⁵⁵Co in the f7/2–p3/2 shell model with a surface delta force, spin 1/2

⁵⁵Co is modelled as seven protons and eight neutrons outside an inert ⁴⁰Ca core, in the finite basis of the orbits 0f7/2 and 1p3/2 at ε = 0 and 2.1 MeV. They interact only through the surface delta force −4πA δ(Ω₁₂), with all radial integrals set to 1 and A = 0.4 MeV for pairs of isospin 0 and 0.5 MeV for isospin 1. Bound E, the lowest of the 1,150 levels with spin I = 1/2.

Bounds are rounded outwards (lower ones down, upper ones up). Gaps come from the printed numbers, and each set of other percentages is rounded to sum to 100%, counting any unlisted rest.

Diagonal elements of the interaction V, in MeV:
f7/2–f7/2, J = 0…7: −2.00, −0.84, −0.48, −0.39, −0.23, −0.38, −0.12, −0.65
f7/2–p3/2, J = 2…5: −0.55, −0.61, −0.05, −1.07 (T = 0) and −1.03, 0, −0.32, 0 (T = 1)
p3/2–p3/2, J = 0…3: −1.00, −0.48, −0.20, −0.48
Between J = 0 pairs in f7/2, p3/2, V ≈ [−2.00, −1.41; −1.41, −1.00].

Average over all determinants of protons (f7/2)⁷, neutrons (f7/2)⁸. Pair counts times means of the unrounded V, isospin 0 then 1, are 31.5·(−0.5333) + 73.5·(−0.2857) for f7/2–f7/2. With Σε = 0, this centroid, taken without regard to spin, is −37.80.

H is the sum over 105 pairs of V + (ε₁ + ε₂)/14, whose lowest eigenvalues, with their (J, T), are at least −2.907 (0, 1), −1.584 (2, 1), −1.329 (5, 0) and −1.315 (3, 0). So E ≥ 105·(−2.907) ≥ −305.24. By Sasaki's bound one pair state holds at most (15 − 1)/2 = 7 pairs, so filling the multiplets gives E ≥ 21·(−2.907) + 84·(−1.584) ≥ −194.11.

Minimizing ⟨H⟩ over two-body density matrices that obey necessary conditions gives a lower bound. Coupled to good angular momentum, the matrix has 30 entries, with ⟨I²⟩ = 3/4 and ⟨T²⟩ ≥ 3/4. D, Q and G require ⟨O†O⟩ ≥ 0 for O = aa, a†a† and a†a, and T1 and T2 require ⟨O†O + OO†⟩ ≥ 0 for a†a†a† and a†a†a, in blocks labelled by the rank and isospin of O. Where a row's optimum clearly violates a block not yet imposed, one is named.
conditions | blocks, largest size | E ≥ | gap | violated eigenvalue | time
D | 12, 3 | −183.82 | 4735% | G(1, 0): −8.9 | 10 ms
DQ | 24, 3 | −88.72 | 1586% | G(1, 0): −3.3 | 20 ms
DG | 28, 4 | −48.71 | 261% | Q(4, 1): −0.13 | 40 ms
DQG | 40, 4 | −48.09 | 241% | T2(1/2, 1/2): −0.20 | 40 ms
+T1 | 58, 12 | −47.67 | 227% | T2(1/2, 1/2): −0.18 | 80 ms
+T2 | 79, 34 | −44.66 | 127% | – | 0.3 s
From above, diagonalization (31,051 states, 18 s) gives −40.82. So −44.66 ≤ E ≤ −40.82 MeV, with the lower bound from the +T2 row, whose own certificate isn't printed. Gaps to that upper bound are shares of 3.02 MeV, the trial state's gain below the centroid.

In the trial state, the DQG certificate's squares make up its gap of 7.27 MeV (G 92%, Q 8%). Of its 16 G blocks, these matter most. Listed, from unrounded values, are the lowest eigenvalue at the DQ optimum, the MeV lost if the block is dropped, its squares' value in the trial state, and the main transitions in its leading square.
block | eigenvalue | loss | value | transitions
(3, 0) | −3.34 | 2.6 | 0.96 | 40% p3/2→f7/2, 31% f7/2→f7/2, 19% p3/2→p3/2
(3, 1) | −0.80 | 1.1 | 1.23 | 36% f7/2→f7/2, 32% p3/2→f7/2, 25% p3/2→p3/2
(5, 0) | −1.64 | 1.0 | 0.80 | 56% p3/2→f7/2, 24% f7/2→p3/2, 20% f7/2→f7/2
(2, 1) | −0.28 | 0.80 | 0.84 | 52% p3/2→f7/2, 28% f7/2→f7/2, 18% p3/2→p3/2
(2, 0) | −1.64 | 0.34 | 0.43 | 63% p3/2→f7/2, 30% f7/2→p3/2
(1, 0) | −3.34 | 0.28 | 0.30 | 61% f7/2→f7/2, 39% p3/2→p3/2
(1, 1) | −1.21 | 0.23 | 0.71 | 71% f7/2→f7/2, 29% p3/2→p3/2
(5, 1) | −0.28 | 0.21 | 1.41 | 54% p3/2→f7/2, 27% f7/2→f7/2, 19% f7/2→p3/2

The orbits' occupations (uncertified), and the number of pairs in the fullest J = 0 isotriplet:
optimum | f7/2 | p3/2 | pairs
DQ | 10.82 | 4.18 | 24.48
DQG | 11.38 | 3.62 | 4.33
+T1 | 11.42 | 3.58 | 4.39
+T2 | 12.62 | 2.38 | 3.11
diagonalization | 12.05 | 2.95 | 2.23

With ⟨H⟩ ≤ −40.82 added, the last rung proves that the lowest state has, on average, 9.78 to 14.79 nucleons in f7/2 and 0.21 to 5.22 in p3/2. So f7/2 holds at least 0.21 fewer than the 15 of simple filling.